Closed-walk bounds for the Γ-matrix Kitaev model on a four-coordinated tetragonal net, K = (2, 3, 1)

Spins 3/2, each with five anticommuting Hermitian matrices Γ that square to 1, sit on an infinite four-coordinated tetragonal net. Its 3D cell has eight sites (A1 to A8), and A6(0,1,−1) is A6 shifted by (0,1,−1) cells. Each cell's 16 bonds form three symmetry classes:
class 1, K₁ = 2: A1–A2, A1–A3, A2–A5, A3–A5, A4–A6, A4–A8, A6–A7, A7–A8 (making squares)
class 2, K₂ = 3: A1–A6(0,1,−1), A2–A7(1,1,0), A3–A4, A5–A8(1,0,−2) (making dimers)
class 3, K₃ = 1: A1–A8(1,1,−1), A2–A4(1,0,−1), A3–A7(0,1,0), A5–A6(0,0,−1) (making dimers)
A site uses a different Γ for each of its bonds in H = Σ K ΓᵢΓⱼ. Bound the ground-state energy per site, e, without assuming a flux sector.

Bounds are rounded outwards (lower ones down, upper ones up), and any percentage after “over” down. Gaps come from the printed bounds.

Kitaev's mapping turns H into free Majorana fermions with conserved bond signs uᵢⱼ = −uⱼᵢ = ±1. For the best signs, e = −⟨|ε|⟩/2, averaged over the eigenvalues ε of Mᵢⱼ = iKuᵢⱼ. Row sums show |ε| ≤ 8. The moments μₙ = ⟨εⁿ⟩ count closed walks, and odd loops cancel against their reverses. Let w₁, w₂, w₃, w₄, w₅, w₆ be the mean product of iu around these loops, from −1 (π flux) to 1:
w₁: A1–A2–A5–A3, two squares a cell
w₂: A1–A3–A7(0,1,0)–A6(0,1,0)–A5(0,1,1)–A8(1,1,−1), four hexagons a cell
w₃: A2–A5–A3–A4–A6–A5(0,0,1)–A8(1,0,−1)–A4(1,0,−1), eight octagons a cell
w₄: A1–A2–A4(1,0,−1)–A8(1,0,−1)–A5(0,0,1)–A6–A4–A3, eight octagons a cell
w₅: A1–A3–A7(0,1,0)–A2(−1,0,0)–A4(0,0,−1)–A3(0,0,−1)–A7(0,1,−1)–A6(0,1,−1), four octagons a cell
w₆: A1–A2–A5–A6(0,0,−1)–A4(0,0,−1)–A2(−1,0,0)–A7(0,1,0)–A3, eight octagons a cell
With ΣK² = 18 at A1,
  μ₂ = 18
  μ₄ = 534 + 32w₁
  μ₆ = 18564 + 2688w₁ + 72w₂
  μ₈ = 699686 + 164864w₁ + 8448w₂ + 2304w₃ + 2304w₄ + 864w₅ + 768w₆

Cauchy–Schwarz gives e ≥ −√μ₂/2 ≥ −2.1214. An even polynomial that touches t = |ε| from above at 3 and 6 uses more:
  32076 + 6075t² − 108t⁴ + t⁶ − 26244t = (t − 3)²(t − 6)²(99 + 18t + t²) ≥ 0.
Averaging gives 26244⟨|ε|⟩ ≤ 102318 − 768w₁ + 72w₂, which is at most 103158, at w₁ = −1 and w₂ = 1. So e ≥ −5731/2916 > −1.9654.

For a trial sector, take u = 1 along each bond as listed, but −1 on A2–A5, A1–A8(1,1,−1) and A2–A4(1,0,−1), repeated in every cell. Then w₁ = −1, w₂ = −1, w₃ = 1, w₄ = −1, w₅ = −1 and w₆ = 1, and this sector has μ₄ = 502 and μ₆ = 15804. Hölder's inequality gives e ≤ −√(μ₂³/μ₄)/2 ≤ −1.7042, and polynomials under |ε| of degree 8, 12 and 32 give −1.8318, −1.8683 and −1.9026. An uncertified band sum is −1.9080.

Any even polynomial above |ε| on [0, 8] bounds e from below once every loop is given its worst flux. A linear program picks one of each degree, and Sturm's theorem checks it. The last two columns describe the uncertified optimum, and like the gap they use the loop relations.
degree | loop types | e ≥ | with loop relations | relative gap to −1.9026 | touches at t | w₁, w₂, w₃, w₄
2 | 0 | −2.1214 | −2.1214 | 12% | 4.2 | –
4 | 1 | −2.0441 | −2.0441 | 7.4% | 3.8, 8.0 | −1
6 | 2 | −1.9583 | −1.9583 | 2.9% | 2.4, 5.7 | −1, 1
8 | 6 | −1.9502 | −1.9477 | 2.4% | 2.2, 5.5, 8.0 | −1, 1, −1, 1
10 | 32 | −1.9395 | −1.9286 | 1.4% | 1.7, 4.6, 6.2 | −0.94, 1, −0.94, 1
12 | 124 | −1.9373 | −1.9252 | 1.2% | 1.6, 4.3, 6.0, 8.0 | −1, 1, −1, 1
Loops of types 1 and 3 merge into one of type 4, whose sign is their product. That relation requires −w₁ − w₃ − w₄ ≤ 1. Without the relations, the optimum at degree 8 has w₁ = −1, w₃ = −1 and w₄ = −1, which makes the left side 3.

The best lower bound is the table's entry for degree 12 with loop relations, from a separate polynomial that isn't printed. So −1.9252 ≤ e ≤ −1.9026. At degree 12 with the loop relations, w₁ ≥ 0.77 would force e ≥ −1.9025, so over 11% of those squares have π flux. The 0.0226 between the bounds is too wide for this energy argument to fix the sign of w₁, w₂ or w₃. Only w₁, w₂ and w₃ were tested in this way.